The order of the low levels of two electrons on four charges 3/4 (centred triangle, R = 2.5 bohr)

Two electrons move in the continuum around fixed point charges: X(2), X(3) and X(4) form an equilateral triangle, at a distance R from X(1) at its centre, where R = 2.5. In atomic units Ĥ = h₁ + h₂ + 1/r₁₂, with h = −∇²/2 − (3/4)/r_X(1) − (3/4)/r_X(2) − (3/4)/r_X(3) − (3/4)/r_X(4). Energies omit the Coulomb energy among the centres, 3·(9/16)/2.5 + 3·(9/16)/4.33 ≈ 1.065. The point group is D3h, with X(1) at (0, 0, 0), X(2) at (2.50, 0, 0), X(3) at (−1.25, 2.17, 0) and X(4) at (−1.25, −2.17, 0). Levels are numbered 1¹A₁′, 2¹A₁′, … in each sector. How much of their order can be proved?

Bounds are rounded outwards (lower ones down, upper ones up). Gaps come from the printed numbers.

The states of h below −0.202 are counted by the eigenvalues above 1 of its Birman–Schwinger kernel. Expanding that in 1540 Sturmians, with a bound on the rest, shows that eigenvalue number 31 is at most 0.969, so there are only 30: 7×a₁′ + 6×e′ + 4×a₂″ + 3×e″ + a₂′. Gaussian orbitals |i⟩ approximate those, and 2×a₁′ + 2×e′ + e″ more allow for correlation. Bounds on their residuals prove h ≥ Σ eᵢ|i⟩⟨i| − 0.202(1 − P), where P projects on all 38. These are the main ones used below, with their radius about the centre of charge, their mean inverse distance from each kind of centre (which shows where they sit) and their e:

orbital | √⟨r²⟩ | ⟨1/r_X(1)⟩ | ⟨1/r_X(2)⟩ | e
1a₁′ | 1.93 | 0.82 | 0.42 | −1.1746
1e′ | 2.88 | 0.41 | 0.46 | −0.8567
1a₂″ | 3.21 | 0.40 | 0.30 | −0.6377
2a₁′ | 3.50 | 0.55 | 0.37 | −0.6358
2e′ | 4.0 | 0.31 | 0.30 | −0.5053
3a₁′ | 4.6 | 0.27 | 0.26 | −0.4467
1e″ | 4.5 | 0.26 | 0.25 | −0.4298
3e′ | 5.8 | 0.23 | 0.22 | −0.3934

Without repulsion a configuration has its bare energy, the sum of its e. A state with an electron outside P is only known to lie above −1.1746 − 0.202 = −1.3766, a ceiling on every bound from these orbitals. Bazley's projection restores part of the repulsion: by Cauchy–Schwarz, 1/r₁₂ is at least the operator that is (Q r₁₂ Q)⁻¹ on a set Q of configurations and 0 elsewhere, so that replacement lowers every level. Here Q holds all 1444 products, and the true Ĥ in the same space gives upper bounds (43 s). Each gap is relative to the level's distance below the one-electron ion at −1.174.

level | leading configuration (uncertified) | its bare energy | lower | upper | gap
1¹A₁′ | (1a₁′)² 88% | −1.1746 − 1.1746 = −2.3492 | −1.917 | −1.904 | 1.8%
1³E′ | 1a₁′ 1e′ 96% | −1.1746 − 0.8567 = −2.0313 | −1.740 | −1.735 | 0.89%
1¹E′ | 1a₁′ 1e′ 84% | −1.1746 − 0.8567 = −2.0313 | −1.659 | −1.648 | 2.3%
1³A₁′ | 1a₁′ 2a₁′ 90% | −1.1746 − 0.6358 = −1.8104 | −1.535 | −1.529 | 1.7%
1³A₂″ | 1a₁′ 1a₂″ 92% | −1.1746 − 0.6377 = −1.8123 | −1.532 | −1.525 | 2.0%
1¹A₂″ | 1a₁′ 1a₂″ 79% | −1.1746 − 0.6377 = −1.8123 | −1.495 | −1.484 | 3.5%
2¹A₁′ | 1a₁′ 2a₁′ 57% | −1.1746 − 0.6358 = −1.8104 | −1.476 | −1.460 | 5.6%
1³A₂′ | (1e′)² 97% | −0.8567 − 0.8567 = −1.7134 | −1.465 | −1.461 | 1.4%
2¹E′ | 1a₁′ 2e′ 51% | −1.1746 − 0.5053 = −1.6799 | −1.454 | −1.449 | 1.8%
2³E′ | 1a₁′ 2e′ 84% | −1.1746 − 0.5053 = −1.6799 | −1.434 | −1.428 | 2.4%
3¹A₁′ | 1a₁′ 3a₁′ 71% | −1.1746 − 0.4467 = −1.6213 | −1.411 | −1.405 | 2.6%
2³A₁′ | 1a₁′ 3a₁′ 80% | −1.1746 − 0.4467 = −1.6213 | −1.402 | −1.395 | 3.2%
1¹E″ | 1a₁′ 1e″ 80% | −1.1746 − 0.4298 = −1.6044 | −1.389 | −1.385 | 1.9%
1³E″ | 1a₁′ 1e″ 82% | −1.1746 − 0.4298 = −1.6044 | −1.388 | −1.383 | 2.4%
3³E′ | 1a₁′ 3e′ 80% | −1.1746 − 0.3934 = −1.5680 | −1.387 | −1.383 | 1.9%
3¹E′ | 1a₁′ 2e′ 25% | −1.1746 − 0.5053 = −1.6799 | −1.387 | −1.379 | 3.9%

The same calculation puts every other level at −1.377 or above, so exactly 4·1 + 4·2 + 4·3 + 4·6 = 48 states lie lower, counting each level's spin and spatial degeneracy. The proved order is 1¹A₁′ < 1³E′ < 1¹E′ < {1³A₁′, 1³A₂″} < 1¹A₂″ < {2¹A₁′, 1³A₂′} < 2¹E′ < 2³E′ < 3¹A₁′ < 2³A₁′ < {1¹E″, 1³E″, 3³E′, 3¹E′}, with overlapping enclosures in braces.

Separate Temple–Lehmann bounds with correlated Gaussians narrow 1¹A₁′ to [−1.90672858, −1.90672146], 1³E′ to [−1.7364207, −1.7363790] and 1¹E′ to [−1.6504161, −1.6503169].

Where one configuration makes up at least half of both a triplet and a singlet of the same symmetry, the best of these enclosures test Hund's rule. The means are those of the pure configuration in each spin:

configuration | levels | ⟨r₁₂⟩ | ⟨1/r₁₂⟩ | singlet − triplet | lower level
1a₁′ 1e′ | 1³E′, 1¹E′ | 3.63, 2.80 | 0.315, 0.464 | [0.0859629, 0.0861038] | triplet
1a₁′ 2a₁′ | 1³A₁′, 2¹A₁′ | 3.75, 3.52 | 0.308, 0.447 | [0.053, 0.075] | triplet
1a₁′ 1a₂″ | 1³A₂″, 1¹A₂″ | 3.71, 3.23 | 0.313, 0.398 | [0.030, 0.048] | triplet
1a₁′ 2e′ | 2³E′, 2¹E′ | 4.14, 4.05 | 0.281, 0.314 | [−0.026, −0.015] | singlet
1a₁′ 3a₁′ | 2³A₁′, 3¹A₁′ | 4.67, 4.64 | 0.249, 0.266 | [−0.016, −0.003] | singlet
1a₁′ 1e″ | 1³E″, 1¹E″ | 4.63, 4.60 | 0.251, 0.265 | [−0.006, 0.003] | undecided